Sturmian bounds for H₆⁵⁺ as a piece of the face-centred cubic lattice

Nuclei 1–6, each of charge 1, are fixed at (0,0,1), (1,0,0), (2,0,1), (2,1,0), (3,1,1) and (4,1,0), in units of 2.5/√2. An electron in ℝ³, at distances r₁, …, r₆ from them, has H = −½Δ − 1/r₁ − … − 1/r₆ in atomic units. We enclose its ground energy E.

Bounds are rounded outwards (lower ones down, upper ones up), and the ratios Mv/v up for E's lower bound and down for its upper one. Gaps and percentages of −E come from the printed bounds.

The point group Ci makes the sites within {1,6}, {2,5} and {3,4} equivalent. The table gives the distances Rᵢⱼ, the potential of the other charges Zⱼ, and ⟨H⟩ (rounded up) in each nucleus's own 1s orbital. Distances, overlaps and matrices are shown rounded, but used unrounded.
site | to 1 | to 2 | to 3 | to 4 | to 5 | to 6 | Σ Zⱼ/Rᵢⱼ | 1s energy
1 | 0 | 2.5 | 3.54 | 4.33 | 5.59 | 7.5 | 1.23 | −1.71
2 | 2.5 | 0 | 2.5 | 2.5 | 4.33 | 5.59 | 1.61 | −2.08
3 | 3.54 | 2.5 | 0 | 2.5 | 2.5 | 4.33 | 1.71 | −2.18
Site 3 gives E ≤ −2.18, and merging all 6 units of charge gives E ≥ −18.

In the inner product of −½Δ + k²/2, k/rᵢ = Σₙ Pᵢₙ/n, where Pᵢₙ projects on the n² Sturmians of shell n about site i (hydrogen orbitals, all with exponent k). So H ≥ −k²/2 exactly when K = Σ ZᵢPᵢₙ/n is at most k (Birman–Schwinger). Past shell N, replacing 1/n by 1/(N+1) raises K and gives a lower bound on E, while replacing it by 0 gives an upper bound. As Σₙ Pᵢₙ = 1, either leaves a finite matrix.

For N = 1, K ≤ 3 + ½Σ ZᵢPᵢ₁, and that sum's nonzero eigenvalues are those of Mᵢⱼ = S(Rᵢⱼ)Zⱼ, with the overlap S(R) = (1+kR)e^(−kR). For a positive v, the top one lies between the least and greatest (Mv)ᵢ/vᵢ (Collatz–Wielandt). At k = 3.55, S(2.5) = 0.0014 and the rest are under 0.0005. With v = 1 the greatest ratio is 1.005. So K ≤ 3 + 1.005/2 ≤ 3.55, and E ≥ −6.30125.
For the upper bound, K ≥ Σ ZᵢPᵢ₁. At k = 1.38, S(2.5) = 0.141, S(3.54) = 0.045, S(4.33) = 0.018, S(5.59) = 0.0039 and the rest are under 0.0005. Here are M, with its columns summed over equivalent sites, and a v:
M | 1,6 | 2,5 | 3,4 | v | Mv/v
1 | 1.000 | 0.145 | 0.062 | 2 | 1.446
2 | 0.145 | 1.018 | 0.283 | 4 | 1.443
3 | 0.062 | 0.283 | 1.141 | 5 | 1.392
So K reaches 1.392 ≥ 1.38, and E ≤ −0.9522.

More shells, with k tuned, give these bounds in interval arithmetic. Only functions invariant under Ci are needed, as the ground state is positive.
N | functions | tail 6/(N+1) | lower | upper | gap/(−E) | time
1 | 3 | 3 | −6.14 | −0.97 | 213% | 20 ms
2 | 15 | 2 | −3.62 | −1.41 | 91% | 30 ms
3 | 42 | 3/2 | −2.79 | −1.82 | 40% | 20 ms
4 | 90 | 6/5 | −2.56 | −2.09 | 19% | 30 ms
6 | 273 | 6/7 | −2.454 | −2.357 | 4.0% | 70 ms
8 | 612 | 2/3 | −2.438 | −2.409 | 1.2% | 0.3 s
12 | 1950 | 6/13 | −2.4307 | −2.4223 | 0.35% | 4.5 s
From N = 8 to 12 the gap falls like N^−3.1. The upper bound passes site 3's −2.18 by N = 6. An uncertified Ritz calculation in 294 Gaussians gives −2.4277.

A cut only misprices the weight beyond it. Here, uncertified, are the N = 12 trial state's weights ⟨Pᵢₙ⟩ in percent, the Gaussians' ⟨1/rᵢ⟩ = −∂E/∂Zᵢ, and the same derivative of the N = 2 lower bound.
site | n=1 | 2 | 3 | 4 | 5 | 6 | 7 | n>7 | ⟨1/rᵢ⟩ | at N=2
1 | 0.4 | 2.0 | 8.0 | 19.7 | 27.4 | 22.1 | 10.9 | 9.5 | 0.275 | 0.898
2 | 9.9 | 17.2 | 26.9 | 26.3 | 12.2 | 3.2 | 1.4 | 2.9 | 0.502 | 1.19
3 | 24.0 | 29.0 | 27.1 | 14.3 | 2.5 | 1.0 | 0.7 | 1.4 | 0.696 | 1.34
So ⟨−½Δ⟩ ≈ −2.428 + 2×0.275 + 2×0.502 + 2×0.696 ≈ 0.52. Cutting only some sites from 8 shells to 2 drops the lower bound from −2.438 to −2.877 for {1,6} (18% of −E), −2.626 for {2,5} (7.8%) and −2.536 for {3,4} (4.0%).

Changing the charge of {1,6}, at N = 8:
charge | E
0.25 | [−2.027, −2.011]
0.5 | [−2.163, −2.143]
0.75 | [−2.300, −2.276]
1 | [−2.438, −2.409]
1.25 | [−2.580, −2.544]
1.5 | [−2.742, −2.681]
E is concave in it, with slope −2⟨1/r₁⟩. So the chords from 1 to 0.25 and 1.5 prove 0.25 ≤ ⟨1/r₁⟩ ≤ 0.333.